Ground-state conditions that use the Hamiltonian: 6 electrons in 6 orbitals of maleimide with its N–H10 bond stretched to 1.75 Å

Maleimide (C₄H₃NO₂, SMILES O=C1C=CC(=O)N1, with its heavy atoms numbered from the left), with its N–H10 bond stretched from 1.01 to 1.75 Å. Bond lengths in Å: O1–C2 1.20; C2–N 1.38. We keep 6 electrons in 6 localized RHF/6-31G orbitals, and freeze the other 44. Filled in the mean field: 1 = σ(C2–N), 2 = σ(N–H10), 3 = π(O1–C2). Empty: 4 = σ*(N–H10), 5 = π*(O1–C2), 6 = σ*(C2–N).

H = Σ h_pq E_pq + ½ Σ (pq|rs)(E_pq E_rs − δ_qr E_ps), where E_pq = a_p†a_q + b_p†b_q, and a and b annihilate up and down electrons. Our bounds are for this finite model, defined by these rounded integrals, with h_pq = h_qp, (pq|rs) = (qp|rs) = (rs|pq) and all others zero. Repulsion integrals under 5 were replaced by their mean field. All energies are in millihartree.
h11 = −3252, h22 = −2572, h33 = −2235, h44 = −1919, h55 = −2037, h66 = −2105, h12 = −274, h14 = 73, h16 = 106, h24 = −406, h26 = 95, h35 = 124, h46 = 31
(11|11) = 764, (11|22) = 436, (11|33) = 339, (11|44) = 368, (11|55) = 450, (11|66) = 686, (22|22) = 603, (22|33) = 220, (22|44) = 521, (22|55) = 273, (22|66) = 416, (33|33) = 586, (33|44) = 197, (33|55) = 500, (33|66) = 380, (44|44) = 566, (44|55) = 237, (44|66) = 348, (55|55) = 534, (55|66) = 485, (66|66) = 676
(12|12) = 24, (13|13) = 7, (14|14) = 25, (15|15) = 20, (16|16) = 165, (24|24) = 160, (25|25) = 7, (26|26) = 21, (35|35) = 145, (36|36) = 10, (46|46) = 16, (56|56) = 31
(11|12) = 51, (11|14) = −51, (11|16) = −43, (11|24) = 126, (11|26) = −44, (11|35) = −89, (11|46) = 9, (22|12) = 18, (22|14) = 15, (22|16) = −103, (22|24) = 104, (22|35) = −30, (22|46) = 10, (33|12) = 15, (33|14) = −13, (33|16) = 66, (33|24) = 28, (33|26) = −12, (33|35) = 102, (33|46) = −11, (44|14) = 27, (44|16) = −79, (44|24) = −15, (44|35) = −22, (44|46) = 10, (55|12) = 18, (55|14) = −25, (55|16) = 78, (55|24) = 55, (55|26) = −19, (55|35) = −15, (55|46) = −8, (66|12) = 40, (66|14) = −45, (66|16) = −7, (66|24) = 124, (66|26) = −35, (66|35) = −83, (66|46) = 7
(12|14) = 6, (12|16) = −17, (12|24) = 28, (12|26) = −19, (12|46) = −10, (13|15) = −11, (13|36) = 8, (13|56) = −14, (14|24) = −24, (14|26) = −6, (14|35) = 10, (14|46) = −13, (15|36) = −12, (15|56) = 19, (16|24) = −52, (16|35) = −26, (16|46) = −20, (24|26) = −8, (24|35) = −14, (24|46) = 10, (26|35) = 6, (26|46) = 12, (36|56) = −15

We want to raise a lower bound on the energy E of the lowest singlet by using that it is an eigenstate, and not just any state. The variational 2-RDM (two-electron reduced density matrix) lower bound, or bootstrap, is a semidefinite program. Its unknowns are the one- and two-body moments (expectation values), and it minimizes ⟨H⟩ under conditions that the true state meets. The moments that it finds, the minimizer, need not be those of any state. They can be taken real, and averaged over spin rotations and the changes of orbitals' signs that leave H unchanged. They obey the sum rules ⟨N⟩ = 6, ⟨E_pq N⟩ = 6⟨E_pq⟩ and ⟨S²⟩ = 0, with ⟨b_p†a_q S₊⟩ = 0 since S₊ = Σ a_p†b_p annihilates a singlet. The usual conditions are ⟨O†O⟩ ≥ 0 for every O that removes two electrons (the P condition), adds two (Q) or moves one (G), and each splits into a singlet and a triplet block by the spin of O. We first tried the removal, attachment and spin-flip conditions below on top of P, Q and G, with thresholds just under the exact ones, but together they closed under 1% of the gap. So, to give them more to do, we start with P and Q alone. At each step we try further conditions, going on to larger ones, up to a limit, if none gains much. We shortlist them by their results, and from that list keep the cheapest that gains at least three quarters as much as the best.

For orbital 1, say, α1 = a1†a1, β1 = b1†b1, α1′ = 1 − α1, n1 = E11, m1 = 2 − n1, S1 is its spin, and z1, s1 and d1 project on zero, single and double occupation. A configuration lists the number of electrons in each orbital. The upper bound comes from a trial state, here the lowest singlet eigenvector, at −10321.965. Its main configurations, with their weights rounded down, are 222000 92.1%, 202200 3.4%, 220020 2.2%, 022002 0.44%, 112200 0.42%, 212100 0.38%. Numbers are computed in floating point unless they are called proved. Proved bounds are rounded outwards. Unproved energies and gains can be off by 1 in their last digit, as we round them so that they add up. Working uses the printed numbers, an expectation value given without working uses the unrounded moments, and a 0 may be a small number rounded.

Erdahl's T1 condition is ⟨O†O + OO†⟩ ≥ 0 for any sum O of products of three annihilators. The three-body terms cancel.
If O takes the state into sectors whose energies are all at least E + Δ, then ⟨O†[H, O]⟩ ≥ Δ⟨O†O⟩. With O a combination of single annihilators (removal) or creators (attachment), this is a matrix condition on the two-body moments, as in the extended Koopmans theorem. For spin flips, O is a combination of the a_p†b_q, and we add the same inequality for O†, which cancels the three-body terms.

We need proved thresholds Δ. The trial state proves E ≤ −10321.964, and P, Q, G and all of T1 prove these bounds on the neighbouring sectors, all rounded outwards.
Removing an electron gives a doublet, at least −9786.929. So removal energies are at least −9786.929 − (−10321.964) ≥ 535.
Adding an electron gives a doublet, at least −10233.508. So attachment energies are at least −10233.508 − (−10321.964) ≥ 88.
Flipping a spin gives a triplet, at least −10163.347. So spin-flip energies are at least −10163.347 − (−10321.964) ≥ 158.

Step 1. P and Q give −10459.550, which leaves a gap of 137.585. We show a few of the moments, rounded, in units of 10⁻³. We mostly pick ones that differ a lot from the trial state's, or that a test below depends on.
moment | meaning | trial state | minimizer
m3 | holes in π(O1–C2) | 52 | 475
n5 | electrons in π*(O1–C2) | 52 | 475
n4n5 | electrons in σ*(N–H10) times electrons in π*(O1–C2) | 6 | 1059
S2·S3 | spin correlation of σ(N–H10) and π(O1–C2) | 0 | −329
S4·S5 | spin correlation of σ*(N–H10) and π*(O1–C2) | 0 | −352
E61 | an electron from σ(C2–N) to σ*(C2–N) | −13 | 5
E54² | a pair from σ*(N–H10) to π*(O1–C2) | 2 | 5
Against the trial state, the minimizer changes the terms of H that move no electrons by +224.63. Among the others, it saves most on moving an electron from σ(C2–N) to σ*(C2–N) (−216.22).
With K = n4 + n5 + n6 electrons excited, ⟨K(K − 1)⟩/⟨K⟩ would be 1 for double excitations alone. It is 1.05 in the trial state and 2.82 in the minimizer, whose excitations come in larger bunches.

The largest Δ at which each condition holds in the trial state is 558 for removal, 107 for attachment and 201 for spin flips, and in the minimizer 609, 175 and 3. That leaves out the eigenvectors of the right-hand side's matrix with eigenvalues under 0.0001.

At each step we search separately for broken removal, attachment and spin-flip inequalities, and reserve up to two numbered tests for them in this step, and up to one in each later step, even if other kinds of test promise more. To find the other numbered tests, we scan thousands of simple inequalities at the minimizer, and pick a few that it breaks, favouring short ones with a large estimated gain. For contrast, we sometimes add one that it meets.

(1) This tests the energy of flipping a spin in π(O1–C2) and π*(O1–C2), with O = a3†b3 + a5†b5. We write out the commutator's largest terms, with the moments as plain numbers, and add the others last.
⟨[O†, [H, O]]⟩ = ⟨−(76/3) E61n5 − (152/3) E51E65 + (32/3) E61m3 − (64/3) E63E31 + (112/3) E31E65 + 16 E61E53 + (56/3) E61E35 + …⟩ = −(76/3)(−0.3142) − (152/3)(0.1451) + (32/3)(0.4128) − (64/3)(0.1736) + (112/3)(0.0712) + 16(0.1177) + (56/3)(−0.0967) + (−1.52) ≈ 2.52
⟨O†O + OO†⟩ = ⟨m3 + n5 − 2 z3 − 2 d5 + (8/3) S3·S5⟩ = 0.8101
With Δ = 158, ⟨[O†, [H, O]]⟩ − Δ⟨O†O + OO†⟩ = 2.52 − 158(0.8101) ≈ −125.48, which is impossible. The trial state gives 1.24.

(2) An orbital that is empty or doubly occupied acts as a spin ½ (Anderson's pseudospin), which adding a pair flips. W = ¼[(n4 − 1)(n5 − 1) + (E45² + E54²)] is a product of the pseudospins of σ*(N–H10) and π*(O1–C2). It is ¼ or −¾ if neither is singly occupied, and otherwise 0. So W ≤ ¼(1 − s4).
⟨¼(1 − s4) − W⟩ = ⟨¼ n5 + ½ d4 − ¼ n4n5 − ½ E54²⟩ = ¼(475) + ½(43) − ¼(1059) − ½(5) = −127, which is impossible. The trial state gives 31. Mixing in 127/158 ≈ 80% of the trial state would repair it, so alone it can close at most that much of the gap.

T2 is like T1, but for products of a creator followed by two annihilators. T2′ extends T2 by letting each of its two squares add its own single annihilators, on any of the same orbitals, to O. Braces limit O to some orbitals. We can ask that a few orbitals have a positive reduced density matrix, with only the electron numbers and spins that the other orbitals can complete. Its higher moments are new unknowns, shared with any other condition on those orbitals.
A condition's cost is its number of Lagrange multipliers: one for an equation or inequality, and r(r + 1)/2 for each spin block with r rows, which makes 2034 for P, Q and G. Its least eigenvalue is that of its matrix at the current minimizer, in the moments' units, with a row for each distinct product of operators. Its gain is the rise in the bound when we add it and solve again. A density matrix has a row for each allowed state. Higher moments are chosen to make the least eigenvalue as large as possible, even where kept conditions share them.
To search for good orbitals for a type of condition, we estimate the gains of many choices, solve with up to three of the most promising, and list the best. Other candidates may just take the orbitals of a numbered test. In all we solve with 13 conditions, and list 10.
condition | cost | least eigenvalue | gain
(2) alone | 1 | – | 2.126
(1) alone | 1 | – | 19.722
density matrix of {4,5} | 15 | −65 | 2.264
density matrix of {2,4} | 15 | −50 | 21.494
attachment energies ≥ 88 | 21 | – | 0.000
removal energies ≥ 535 | 21 | – | 0.000
T2′ on {2,4} | 81 | −134 | 20.729
singlet G | 666 | −730 | 130.162
triplet G | 666 | −211 | 27.812
spin-flip energies ≥ 158 | 666 | – | 21.792
We keep singlet G, and the gap falls to 7.423.

Step 2. The unit is now 10⁻⁴.
moment | meaning | trial state | minimizer
d6 | σ*(C2–N) doubly occupied | 49 | 87
S2·S6 | spin correlation of σ(N–H10) and σ*(C2–N) | 1 | 28
S3·S4 | spin correlation of π(O1–C2) and σ*(N–H10) | 0 | 110
S4·S5 | spin correlation of σ*(N–H10) and π*(O1–C2) | 0 | −123
E61² | a pair from σ(C2–N) to σ*(C2–N) | −1381 | −1821
⟨K(K − 1)⟩/⟨K⟩ is 2.13, against 1.05 in the trial state.

(3) The spin of σ(N–H10) can couple to σ*(C2–N) only while that holds one electron, and S2·S6 is −¾ in a singlet and ¼ in a triplet. So S2·S6 ≤ ¼ s6.
⟨¼ s6 − S2·S6⟩ = ¼(−10) − 28 = −30.5, which is impossible. The trial state gives 5.5. So alone it can close at most 30.5/36 ≈ 85% of the gap.

(4) An odd number of electrons in σ(C2–N) leaves a net spin. With Y = m1 − 1 and T = S1 + 2 S6, Y + 2Tz is odd, so its square is at least 1, and averaging over rotations gives 3Y² + 4T² ≥ 3.
⟨Y²⟩ = ⟨1 − m1 + 2 z1⟩ = 10000 − 222 + 2(93) = 9964
⟨T²⟩ = ⟨¾ s1 + 3 s6 + 4 S1·S6⟩ = ¾(36) + 3(−10) + 4(−39) = −159
⟨3Y² + 4T² − 3⟩ = 3(9964) + 4(−159) − 30000 = −744, which is impossible. The trial state gives 109.

The stability condition is ⟨[O†, [H, O]]⟩ ≥ 0 for every combination O of the E_pq, which keeps N and S and so can't lower the energy.
We solve with 14 conditions, and list 11.
condition | cost | least eigenvalue | gain
(3) alone | 1 | – | 0.390
(4) alone | 1 | – | 0.538
density matrix of {2,6} | 15 | −16 | 0.412
density matrix of {1,6} | 15 | −7.9 | 0.557
removal energies ≥ 535 | 21 | – | 0.000
attachment energies ≥ 88 | 21 | – | 0.000
(4) for every choice of orbitals | 30 | – | 0.739
T2′ on {1,6} | 81 | −32 | 0.557
spin-flip energies ≥ 158 | 666 | – | 0.000
stability condition | 666 | – | 0.000
triplet G | 666 | −160 | 3.876
The last addition has cut the gain of spin-flip energies ≥ 158 from 21.792 to 0.000. We keep triplet G, and the gap falls to 3.547.

Step 3.
moment | meaning | trial state | minimizer
d5 | π*(O1–C2) doubly occupied | 241 | 261
m3n4 | holes in π(O1–C2) times electrons in σ*(N–H10) | 64 | 634
n4n5 | electrons in σ*(N–H10) times electrons in π*(O1–C2) | 65 | 608
S1·S5 | spin correlation of σ(C2–N) and π*(O1–C2) | 2 | 9
E61² | a pair from σ(C2–N) to σ*(C2–N) | −1381 | −1463
⟨K(K − 1)⟩/⟨K⟩ is 1.91, against 1.05 in the trial state.

(5) Let T = S4 + S5 + S6, the spin of σ*(N–H10), π*(O1–C2) and σ*(C2–N), and X = s4 − s5 − s6. If just 4 is singly occupied, X = 1 and a spin is left over, so T² ≥ ¾. Otherwise X ≤ 0. So T² ≥ ¾X.
⟨T² − ¾X⟩ = ⟨(3/2) s5 + (3/2) s6 + 2 S4·S5 + 2 S4·S6 + 2 S5·S6⟩ = (3/2)(35) + (3/2)(20) + 2(−4) + 2(−12) + 2(−3) = 44.5, so it holds. The trial state gives 85.

(6) W = 5 S3·S5 − 3 S1·S5 vanishes unless π*(O1–C2) has an unpaired electron. If only orbital 3 has one too, W ≥ −15/4, and if only 1 has, W ≥ −¾. If both have, W is ½ in the quartet and −4 or 3 in the doublets. So W ≥ −4 s5.
⟨4 s5 + 5 S3·S5 − 3 S1·S5⟩ = 4(35) + 5(−30) − 3(9) = −37, which is impossible. The trial state gives 26.8. So alone it can close at most 37/63.8 ≈ 58% of the gap.

Three sets in braces give the orbitals for each of O's three factors. Doublet or quartet limits O to that spin.
We solve with 19 conditions, and list 10.
condition | cost | least eigenvalue | gain
(5) alone | 1 | – | 0.000
(6) alone | 1 | – | 0.057
density matrix of {3,5} | 15 | −0.68 | 0.034
attachment energies ≥ 88 | 21 | – | 0.000
removal energies ≥ 535 | 21 | – | 0.000
T1 on {1,2,4} | 37 | −12 | 0.159
T2′ on {3,5} | 81 | −2.2 | 0.030
density matrix of {1,3,5} | 105 | −2.5 | 0.540
quartet T2 on {1,5,6}†{1,5,6}{3,5,6} | 171 | −19 | 0.870
spin-flip energies ≥ 158 | 666 | – | 0.000
We keep quartet T2 on {1,5,6}†{1,5,6}{3,5,6}, and the gap falls to 2.677.

Step 4.
moment | meaning | trial state | minimizer
m1m3 | holes in σ(C2–N) times holes in π(O1–C2) | 22 | 149
m3n4 | holes in π(O1–C2) times electrons in σ*(N–H10) | 64 | 771
m3n5 | holes in π(O1–C2) times electrons in π*(O1–C2) | 1003 | 1058
n4n5 | electrons in σ*(N–H10) times electrons in π*(O1–C2) | 65 | 741
E41E62 | electrons from σ(C2–N) to σ*(N–H10) and from σ(N–H10) to σ*(C2–N) | −243 | −96
Against the trial state, the minimizer changes the terms of H that move no electrons by +1.87. Among the others, it saves most on moving two electrons from σ(C2–N) and σ(N–H10) to σ*(N–H10) and σ*(C2–N) (−1.08), then a pair from π(O1–C2) to π*(O1–C2) (−0.77), then a pair from σ(C2–N) to σ*(N–H10) (−0.63).
⟨K(K − 1)⟩/⟨K⟩ is 2.01, against 1.05 in the trial state.

(7) This tests the amplitude for moving two electrons from σ(C2–N) and π*(O1–C2) to π(O1–C2) and σ*(C2–N) with the T2 operators u = E13a5, v = E15a3 and w = E65a5, writing (u,v) for ⟨u†v + vu†⟩.
(u,u) = ⟨m3 − ½ m1m3 + ½ m1n5 − ½ m3n5 − 2 S1·S3⟩ = 554 − ½(149) + ½(138) − ½(1058) − 2(6) = 7.5
(v,v) = ⟨m3 − ½ m1m3 + ½ m1n5 − ½ m3n5 − 2 S1·S5⟩ = 554 − ½(149) + ½(138) − ½(1058) − 2(3) = 13.5
(w,w) = ⟨½ n6 + d5 − ½ n5n6⟩ = ½(135) + 254 − ½(46) = 298.5
(u,v) = ⟨−½ m3 + ¼ m1m3 − ¼ m1n5 + ¼ m3n5 + S1·S3 + S1·S5 − S3·S5⟩ = −½(554) + ¼(149) − ¼(138) + ¼(1058) + 6 + 3 − (−27) = 26.25
(u,w) = ⟨½ E31E65⟩ = ½(150) = 75
(v,w) = ⟨−½ E31E65 − ½ E61E35⟩ = −½(150) − ½(−69) = −40.5
For O = 3u − 2v − w, (O,O) = 9(7.5) + 4(13.5) + 298.5 − 12(26.25) − 6(75) + 4(−40.5) = −507, which is impossible. The trial state gives 116.

We solve with 19 conditions, and list 10.
condition | cost | least eigenvalue | gain
(7) with any coefficients | 6 | −39 | 0.142
attachment energies ≥ 88 | 21 | – | 0.000
removal energies ≥ 535 | 21 | – | 0.000
T2′ on {2,6} | 81 | −6.2 | 0.007
density matrix of {1,2,6} | 105 | −1.1 | 0.412
density matrix of {1,3,5} | 105 | −1.4 | 0.343
T1 on {1,2,4,6} | 220 | −20 | 0.815
T1 on {1,2}{1,4,5}{2,4,6} | 396 | −18 | 0.706
T2 on {3,5}†{1,4,6}{2,4,6} | 484 | −43 | 0.671
spin-flip energies ≥ 158 | 666 | – | 0.000
We keep T1 on {1,2,4,6}, and the gap falls to 1.862.

Step 5.
moment | meaning | trial state | minimizer
m3n4 | holes in π(O1–C2) times electrons in σ*(N–H10) | 64 | 881
n4n5 | electrons in σ*(N–H10) times electrons in π*(O1–C2) | 65 | 883
E42² | a pair from σ(N–H10) to σ*(N–H10) | −3706 | −3726
E53² | a pair from π(O1–C2) to π*(O1–C2) | −3048 | −3098
E41E62 | electrons from σ(C2–N) to σ*(N–H10) and from σ(N–H10) to σ*(C2–N) | −243 | −166
⟨K(K − 1)⟩/⟨K⟩ is 2.14, against 1.05 in the trial state.

(8) This tests the amplitude for moving a pair from σ(N–H10) to σ*(N–H10) with the T1 operators u = a3a4b4 and v = a2b2a3.
(u,u) = ⟨α3α4β4 + α3′α4′β4′⟩ = ⟨½ m3 + d4 − ½ m3n4⟩ = ½(550) + 418 − ½(881) = 252.5
(v,v) = ⟨α2β2α3 + α2′β2′α3′⟩ = ⟨1 − m2 − ½ m3 + z2 + ½ m2m3⟩ = 10000 − 851 − ½(550) + 370 + ½(776) = 9632
(u,v) = ⟨a4†b4†b2a2⟩ = ⟨½ E42²⟩ = ½(−3726) = −1863
For O = 5u + v, (O,O) = 25(252.5) + 9632 + 10(−1863) = −2685.5, which is impossible. The trial state gives 6749.

We solve with 28 conditions, and list 12. From a long list like this one we also drop some at random, but never the best of all.
condition | cost | least eigenvalue | gain
T1 on {3}{2,4}{2,4} | 11 | −105 | 0.035
attachment energies ≥ 88 | 21 | – | 0.000
removal energies ≥ 535 | 21 | – | 0.000
(8) for every choice of orbitals | 120 | – | 0.029
T1 on {1,2}{1,4,5}{2,4,6} | 396 | −17 | 0.124
T2′ on {3,4,5} | 606 | −210 | 0.184
spin-flip energies ≥ 158 | 666 | – | 0.000
density matrix of {1,2,3,4} | 860 | −7.7 | 0.400
T1 on {1,2,3,4,5} | 875 | −164 | 0.379
all of T1 | 2695 | −176 | 0.906
quartet T2 on {1,2,3,4,5}†{1,3,4,5,6}{2,3,4,5,6} | 2850 | −156 | 0.801
T2′ on {1,3,4,5} | 2928 | −280 | 0.403
We keep all of T1, and the gap falls to 0.956.

How much does the threshold matter? The least spin-flip energy, from the sectors' lowest eigenvalues, is 201.2. We impose the spin-flip condition with several thresholds, valid or not.
Δ | bound at the start | with our other additions
108 | −10438.943 | −10322.921
158 | −10437.758 | −10322.921
206 | −10423.526 | −10321.877
221 | −10415.972 | −10279.497
301 | over 100 above the trial state | over 100 above the trial state
From Δ = 206 on, a result lies above the trial state's −10321.965. So a threshold that is only guessed can give a false bound.

Our five additions cost 4418. Leaving out each addition in turn would lose 7.099, 0.306, 0.000, 0.000 and 0.906. So T1 on {1,2,4,6}, for one, could now be dropped. For comparison, P, Q and G leave 3.547 alone, or 0.064 with all of T2′.

For the conditions that we kept, the Lagrange multipliers write H as a constant plus terms with nonnegative expectation values (a sum-of-squares certificate, too long to print). Rounding them and the trial state, checking in exact arithmetic and rounding the result outwards proves −10322.922 ≤ E ≤ −10321.964.
Evaluating the certificate in the trial state shows where the remaining gap is, rounded so as to add up: 0.020 in P, 0.074 in Q, 0.465 in singlet G, 0.022 in triplet G and 0.375 in all of T1. The other conditions have under 0.001 each.